Casimir bounds for Mn₁₂Fe as an elongated hexagonal pyramid

Sites 1…12 are Mn²⁺ (s = 5/2); site 13 is Fe³⁺ (s = 5/2). H = Σ J Sᵢ·Sⱼ over 24 bonds (model values, cm⁻¹):
J = 20 on 1–13, 2–13, 3–13, 4–13, 5–13, 6–13
J = 4 on 1–7, 2–8, 3–9, 4–10, 5–11, 6–12
J = 1 on 1–2, 1–6, 2–3, 3–4, 4–5, 5–6, 7–8, 7–12, 8–9, 9–10, 10–11, 11–12
Bound E₀, the lowest of its 1.3×10¹⁰ energies, by splitting H into solvable pieces.

Bounds are rounded outwards (lower ones down, upper ones up). Gaps, the slack and its shares come from the printed numbers.

If H is a sum of pieces, E₀ is at least the sum of their lowest eigenvalues. S(A) sums the spins on the sites A, so S(A)² = Σ s(s+1) + 2Σ Sᵢ·Sⱼ. Two such spins of sizes a and b, coupled to c (written a ⊗ b → c), have S(A)·S(B) = [c(c+1) − a(a+1) − b(b+1)]/2. Images are under the 12 symmetries generated by (2 6)(3 5)(8 12)(9 11) and (1 2 3 4 5 6)(7 8 9 10 11 12).

Minimizing each bond, E₀ ≥ −12×(5/2)×(5/2 + 1) − 6×4×(5/2)×(5/2 + 1) − 6×20×(5/2)×(5/2 + 1) = −1365. That would need S₁₃·S(1…6) = −6×8.75 = −52.5, below its minimum −40.

A star is a site with some of its neighbours. A linear program shares the couplings among stars:
  16.5 S₁₃·S(1…6) ≥ −16.5×(5/2)×(15 + 1) = −660
  0.5 S₁·S(2,6,7,13) ≥ −0.5×(5/2)×(10 + 1) = −13.75 [6 images]
  0.5 S₇·S(1,8,12) ≥ −0.5×(5/2)×(15/2 + 1) = −10.625 [6 images]
  3 S₁·S(7,13) ≥ −3×(5/2)×(5 + 1) = −45; likewise S₂·S(8,13), S₃·S(9,13), S₄·S(10,13), S₅·S(11,13) and S₆·S(12,13)
Pairs in several pieces get their full J: 2×0.5 = 1 on 1–2, 7–8; 3 + 2×0.5 = 4 on 1–7; 16.5 + 3 + 0.5 = 20 on 1–13 (and pairs equivalent by symmetry). So E₀ ≥ −660 − 6×13.75 − 6×10.625 − 6×45 = −1076.25. No weights do better: ⟨Sᵢ·Sⱼ⟩ = −6.25 on 1–2, 1–6, 2–3, 3–4, 4–5, 5–6; −25/3 on 1–7, 2–8, 3–9, 4–10, 5–11, 6–12; −20/3 on 1–13, 2–13, 3–13, 4–13, 5–13, 6–13; −155/24 on 7–8, 7–12, 8–9, 9–10, 10–11, 11–12 obeys all such inequalities at this energy. But it makes S(1,2,13)² = 26.25 + 2×(−6.25 − 2×20/3) = −155/12, below its minimum 0.75.

Adding triangles:
  14.5 S₁₃·S(1…6) ≥ −14.5×(5/2)×(15 + 1) = −580
  0.5 S₇·S(1,8,12) ≥ −0.5×(5/2)×(15/2 + 1) = −10.625 [6 images]
  3.5 S₁·S(7,13) ≥ −3.5×(5/2)×(5 + 1) = −52.5; likewise S₂·S(8,13), S₃·S(9,13), S₄·S(10,13), S₅·S(11,13) and S₆·S(12,13)
  0.5 S(1,2,13)² ≥ 0.5×(1/2)×(3/2) = 0.375; likewise S(1,6,13)², S(2,3,13)², S(3,4,13)², S(4,5,13)² and S(5,6,13)²
Pairs in several pieces get their full J: 3.5 + 0.5 = 4 on 1–7; 14.5 + 3.5 + 2×1 = 20 on 1–13; 2×0.5 = 1 on 7–8 (and pairs equivalent by symmetry). Subtract the squares' s(s+1) terms, 9×8.75 = 78.75. So E₀ ≥ −580 − 6×10.625 − 6×52.5 + 6×0.375 − 78.75 = −1035.25. Bicliques such as S(1,3)·S(2,13) gain nothing.

S(A)², S(B)² and S(A)·S(B) commute, so mixed pieces are solvable too, bonded or not:
  20 S₁₃·S(1…6) + 1.42 S(1…6)² is least at 5/2 ⊗ 15 → 25/2: 20×(−40) + 1.42×240 = −459.2
  −0.3 S₁·S(2,3,8,9) + 0.25 S(2,3,8,9)² is least at 5/2 ⊗ 1 → 7/2: −0.3×2.5 + 0.25×2 = −0.25 [12 images]
  −0.42 S₁·S(2,6,8) + 0.15 S(2,6,8)² is least at 5/2 ⊗ 7/2 → 6: −0.42×8.75 + 0.15×15.75 = −1.3125 [12 images]
  −0.28 S₁·S(2,8) + 0.35 S(2,8)² is least at 5/2 ⊗ 1 → 7/2: −0.28×2.5 + 0.35×2 = 0 [12 images]
  −2.84 S₁·S₃ ≥ −2.84×(5/2)×(5/2) = −17.75; likewise S₁·S₅, S₂·S₄, S₂·S₆, S₃·S₅ and S₄·S₆
  −2.84 S₁·S₄ ≥ −2.84×(5/2)×(5/2) = −17.75; likewise S₂·S₅ and S₃·S₆
Pairs in several pieces get their full J: 2.84 + 2×0.5 − 2×0.28 − 2×0.3 − 4×0.42 = 1 on 1–2; 2.84 + 2×0.3 − 2×0.3 − 2.84 = 0 on 1–3; 2.84 − 2.84 = 0 on 1–4; 2×0.7 + 4×0.5 + 2×0.3 = 4 on 1–7; 2×0.5 − 0.28 − 0.3 − 0.42 = 0 on 1–8; 0.3 − 0.3 = 0 on 1–9; 2×0.5 = 1 on 7–8 (and pairs equivalent by symmetry). Subtract the squares' s(s+1) terms, 34.32×8.75 = 300.3. So E₀ ≥ −459.2 − 12×0.25 − 12×1.3125 − 6×17.75 − 3×17.75 − 300.3 = −938.

Any state's mean energy bounds E₀ from above. A collinear state with 7…13 down frustrates 1–2, 1–6, 2–3, 3–4, 4–5, 5–6, 7–8, 7–12, 8–9, 9–10, 10–11, 11–12 and gives −6×125 − 6×25 + 12×6.25 = −825. In a coupled state Sᵢ acts as gᵢS(A) (projection theorem), with g = 1 at first. Joining A to B adds the energy K times the product S(A)·S(B), where K = Σ J gᵢgⱼ over the bonds between them:
  Align S(1…6) to 15: g = 1/6, inner bonds 6×1×6.25 = 37.5.
  Align S(7,9,11) to 15/2: g = 1/3.
  Align S(8,10,12) to 15/2: g = 1/3.
  S(1…6) with S₁₃, 15 ⊗ 5/2 → 25/2: product (168.75 − 240 − 8.75)/2 = −40, K = 6×20×(1/6) = 20, energy −800; g scales by (240 − 40)/168.75 = 32/27 and −5/27.
  S(7,9,11) with S(8,10,12), 15/2 ⊗ 15/2 → 14: product (210 − 63.75 − 63.75)/2 = 41.25, K = 6×1×(1/3)×(1/3) = 2/3, energy 27.5; g scales by 1/2 and 1/2.
  S(1…6,13) with S(7…12), 25/2 ⊗ 14 → 3/2: product (3.75 − 168.75 − 210)/2 = −187.5, K = 6×4×(1/6)×(16/81) = 64/81, energy −4000/27.
So E₀ ≤ 37.5 − 800 + 27.5 − 4000/27 = −23845/27, with S = 3/2.

method | certified E₀ | relative gap to −895.66
24 bonds | ≥ −1365.00 | 52%
+ 147 stars | ≥ −1076.25 | 20%
+ 6 triangles | ≥ −1035.25 | 16%
+ 12 bicliques | ≥ −1035.25 | 16%
46 pieces as above | ≥ −938.00 | 4.7%
best mixed pieces found on pairs, ≤ 6 connected sites, stars or bicliques (0.2 s) | ≥ −936.43 | 4.6%
SDP, ⟨O†O⟩ ≥ 0 for O linear in the spins (12 moments, <0.1 s) | ≥ −1158.71 | 29%
SDP, O quadratic (322 moments, 0.5 s) | ≥ −897.78 | 0.24%
collinear | ≤ −825.00 | 7.9%
coupled | ≤ −883.14 | 1.4%
matrix-product state (80 multiplets kept, S = 1/2, 8 s) | ≤ −895.66 | 0

Uncertified ⟨Sᵢ·Sⱼ⟩, averaged over images, in the matrix-product state (coupled state in brackets): 5.92 (6.25) on 1–2, −6.69 (−6.17) on 1–7, −6.56 (−6.67) on 1–13, 2.74 (4.58) on 7–8. The last split's slack, −895.66 + 938 = 42.34, divides among its pieces by how far their means in that state (from unrounded correlations) exceed their minima:
piece | mean | minimum | share with images
−0.3 S₁·S(2,3,8,9) + 0.25 S(2,3,8,9)² | 1.02 | −0.25 | 36%
−0.28 S₁·S(2,8) + 0.35 S(2,8)² | 1.19 | 0 | 34%
−0.42 S₁·S(2,6,8) + 0.15 S(2,6,8)² | −0.85 | −1.3125 | 13%
−2.84 S₁·S₃ | −17.31 | −17.75 | 6%
−2.84 S₁·S₄ | −16.87 | −17.75 | 6%
20 S₁₃·S(1…6) + 1.42 S(1…6)² | −457.2 | −459.2 | 5%